Moment hierarchy for the spin-5/2 Heisenberg model on a 1/4-depleted triangular lattice, J = (0.2, 1, −0.6)

Spins 5/2 sit on an infinite triangular lattice with 1/4 of its sites removed. Its 2D cell has nine sites (A, B1 to B6, C1, C2), and C2(1,−1) is C2 shifted by (1,−1) cells. Each cell's 18 bonds form three symmetry classes:
class 1, J₁ = 0.2: B1–C2(1,−1), B2–C1, B3–C2, B4–C1(0,−1), B5–C1(−1,0), B6–C2(0,−1) (making three-arm stars)
class 2, J₂ = 1: A–B1, A–B2, A–B3, A–B4, A–B5, A–B6 (making six-arm stars)
class 3, J₃ = −0.6: B1–B2, B1–B4, B2–B3, B3–B5, B4–B6, B5–B6 (making hexagons)
H = Σ J Sᵢ·Sⱼ counts each bond once, with ħ = 1. Bound the ground-state energy per site, e.

Bounds and proved ranges are rounded outwards (lower ends down, upper ends up), and a tiny safety margin can shift even round values. Gaps and percentages come from the printed numbers.

Let c₁, c₂, c₃ be the means of ⟨S·S⟩ over each class. Then e = (2/15)c₁ + (2/3)c₂ − 0.4 c₃. Squares give a first bound. Their four-spin terms cancel by S×S = iS, and an unbonded pair is given its extreme S·S.
Let S be A's spin, and L₂ the sum over B1, B2, B3, B4, B5, B6. For U = −16S − 2.5 L₂ + iS×L₂ and V = 40 + S·L₂,
  0 ≤ U†·U + V² = 3840 + 186S·L₂ + 15L₂².
On average S·L₂ = 6c₂ and L₂² ≤ 165 + 12c₃, so 1116c₂ + 180c₃ ≥ −6315.
Let S be C1's spin, and L₁ the sum over B2, B4(0,1), B5(1,0). For U = −8.5 S − 2.5 L₁ + iS×L₁ and V = 21.3 + S·L₁,
  0 ≤ U†·U + V² = 1085.8775 + 96.1 S·L₁ + 15L₁².
On average S·L₁ = 3c₁ and L₁² ≤ 63.75, so 288.3 c₁ ≥ −2042.1275.
Multiplying by 2987/5000000 and 37/80000 and adding gives e ≥ −4.71707 + R, with the remainder R = −0.000006 c₁ − 0.00004 c₂ − 0.50754 c₃ (rounded away from zero). Since c₁ ≤ 25/4, c₂ ≤ 25/4 and c₃ ≤ 25/4, R ≥ −3.17242. So e ≥ −7.8895.

Any state bounds e from above. These repeat a unit along the given cell vectors, perhaps with commuting or disjoint gates on top, so that interval arithmetic can evaluate them on the infinite lattice.
optimized unit | repeated by | e ≤
nine unentangled spins | (1,0) (0,1) | −7.5 + 10⁻⁶
nine spins with 18 commuting gates exp(−iθSᶻSᶻ), one a bond, in local axes | (1,0) (0,1) | −7.7604
one 6-site, one 2-site and one 1-site cluster | (1,0) (0,1) | −7.7151
one 6-site, one 2-site and one 1-site cluster joined by two 2-site gates | (1,0) (0,1) | −7.7759

The matrix ⟨P†Q⟩ over any list of operators is positive semidefinite in every state. A ground state averaged over symmetries keeps its energy, so entries can be equated under translations and 12 point operations, and many vanish or coincide by spin symmetries and time reversal. Optimizing over the remaining entries, or moments, is a semidefinite program, whose dual certificate is verified in interval arithmetic. Lists are centred on A, B1 and C1, with 1 included, and reach is the sum of an operator's sites' distances from the centre, in bonds. For example, with A, B1, B2 as sites 0 to 2, the matrix's real part, summed over components, includes
P \ Q | S₀ | S₁ | S₂ | iS₀×S₁ | iS₀×S₂
S₀ | 35/4 | c₂ | c₂ | −c₂ | −c₂
S₁ | c₂ | 35/4 | c₃ | c₂ | 0
S₂ | c₂ | c₃ | 35/4 | 0 | c₂
iS₀×S₁ | −c₂ | c₂ | 0 | 1225/16 − c₂ − ⟨(S₀·S₁)²⟩ | (35/4)c₃ − Re⟨(S₀·S₁)(S₀·S₂)⟩
iS₀×S₂ | −c₂ | 0 | c₂ | (35/4)c₃ − Re⟨(S₀·S₁)(S₀·S₂)⟩ | 1225/16 − c₂ − ⟨(S₀·S₂)²⟩

rung | operators added (how many at each centre) | moments | e ≥ | relative gap to −7.7759 | uncertified c₁, c₂, c₃ | seconds
1 | Sᵢ to reach 1 (7+5+4) | 8 | −10.5001 | 35% | −8.75, −8.75, 8.75 | <0.1
2 | Sᵢ to reach 4 (43+40+37) | 73 | −10.5001 | 35% | −8.75, −8.75, 8.75 | <0.1
3 | Sᵢ·Sⱼ on bonds to reach 6 (36+34+45) | 188 | −10.5001 | 35% | −8.75, −8.75, 8.75 | 0.1
4 | Sᵢ×Sⱼ on bonds to reach 6 (36+34+45) | 395 | −7.8398 | 0.82% | −6.75, −6.68, 6.22 | 0.4
5 | rank-2 SᵢSⱼ on bonds to reach 6 (36+34+45) | 395 | −7.8398 | 0.82% | −6.75, −6.68, 6.22 | 0.5
6 | products of spins two steps apart to reach 3 (81+51+36) | 950 | −7.8120 | 0.46% | −6.62, −6.66, 6.23 | 1
7 | three-spin products to reach 2 (60+24+12) | 1266 | −7.8110 | 0.45% | −6.61, −6.66, 6.23 | 2
8 | Sᵢ to reach 7 (109+109+109); Sᵢ×Sⱼ on bonds to reach 8 (72+68+57); products of spins two steps apart to reach 5 (153+132+153); three-spin products to reach 4 (156+96+48) | 4367 | −7.8080 | 0.41% | −6.59, −6.66, 6.23 | 43
Rank 2 is the symmetric traceless part of the tensor product, and pairs two steps apart get all three products. Three-spin products live on connected triples, as Sᵢ(Sⱼ·Sₖ) and Sᵢ·(Sⱼ×Sₖ). The levels of a bond require −c₃ ≥ −6.25, but rungs 1, 2 and 3 have −8.75, −8.75 and −8.75. Rung 4 has −6.22. Here and below, a list inherits the bound of any list that it contains, where that is higher than its own solve gave.

Starting from rung 7's −7.8110, each group of operators is either dropped or extended by one shell, and the extensions' gains were used to choose rung 8:
operators | e ≥ if dropped | next reach (how many) | moments | e ≥ if extended
Sᵢ | −7.8254 | 5 (61+59+58) | 1517 | −7.8102
Sᵢ·Sⱼ on bonds | −7.8137 | 7 (60+58+57) | 1410 | −7.8109
Sᵢ×Sⱼ on bonds | −7.8944 | 7 (60+58+57) | 1552 | −7.8103
rank-2 SᵢSⱼ on bonds | −7.8110 | 7 (60+58+57) | 1696 | −7.8110
products of spins two steps apart | −7.8163 | 4 (117+114+99) | 1830 | −7.8102
three-spin products | −7.8120 | 3 (108+64+48) | 1718 | −7.8100
Dropping Sᵢ×Sⱼ on bonds costs most, 0.0834 or 238% of that rung's gap. Of the extensions that were run, that of three-spin products gains most, 0.001 or 2.8% of that rung's gap.

Rung 8 raises the −7.8895 worked out above to −7.8080, with a separate certificate that isn't printed. So −7.8080 ≤ e ≤ −7.7759, which is 0.2759 to 0.3080 below the unentangled state's −7.5. Quantum Monte Carlo on 900 sites at temperature 1/20 gives an uncertified −7.8056 ± 0.0013. Minimizing and maximizing a mean under rung 7 and e ≤ −7.7759 bounds it too.
symmetry-averaged mean | rung 8, uncertified | best trial state | proved range
c₁ | −6.588 | −6.284 | −6.849 to −6.235
c₂ | −6.656 | −6.662 | −6.667 to −6.591
c₃ | 6.231 | 6.241 | ≥ 6.129
S·S on A–C1 (2 steps) | 5.922 | not run | 5.555 to 6.154
S·S on A–B1(−1,0) (3 steps) | −5.719 | not run | −6.142 to −4.893
S·S on A–A(1,0) (4 steps) | 5.383 | not run | 4.323 to 6.070
S·S on A–B1(0,1) (4 steps) | −5.702 | not run | not run

At other values of J₁, rung 7 and a state with commuting gates, its repeating unit and angles chosen afresh for each row, give these bounds, beside the rung's uncertified means:
J₁ | e ≥ | e ≤ | relative gap | c₁ | c₂ | c₃ | S·S on A–C1
−0.4 | −8.5933 | −8.5647 | 0.33% | 6.19 | −6.66 | 6.25 | −5.90
−0.2 | −7.7683 | −7.7379 | 0.39% | 6.18 | −6.67 | 6.25 | −5.85
0 | −6.9445 | −6.9115 | 0.48% | −0.18 | −6.67 | 6.25 | 0.16
0.4 | −8.7010 | −8.6366 | 0.75% | −6.73 | −6.64 | 6.20 | 5.91
0.6 | −9.6041 | −9.5262 | 0.82% | −6.81 | −6.62 | 6.16 | 5.87
1 | −11.4326 | −11.3255 | 0.95% | −6.90 | −6.59 | 6.10 | 5.82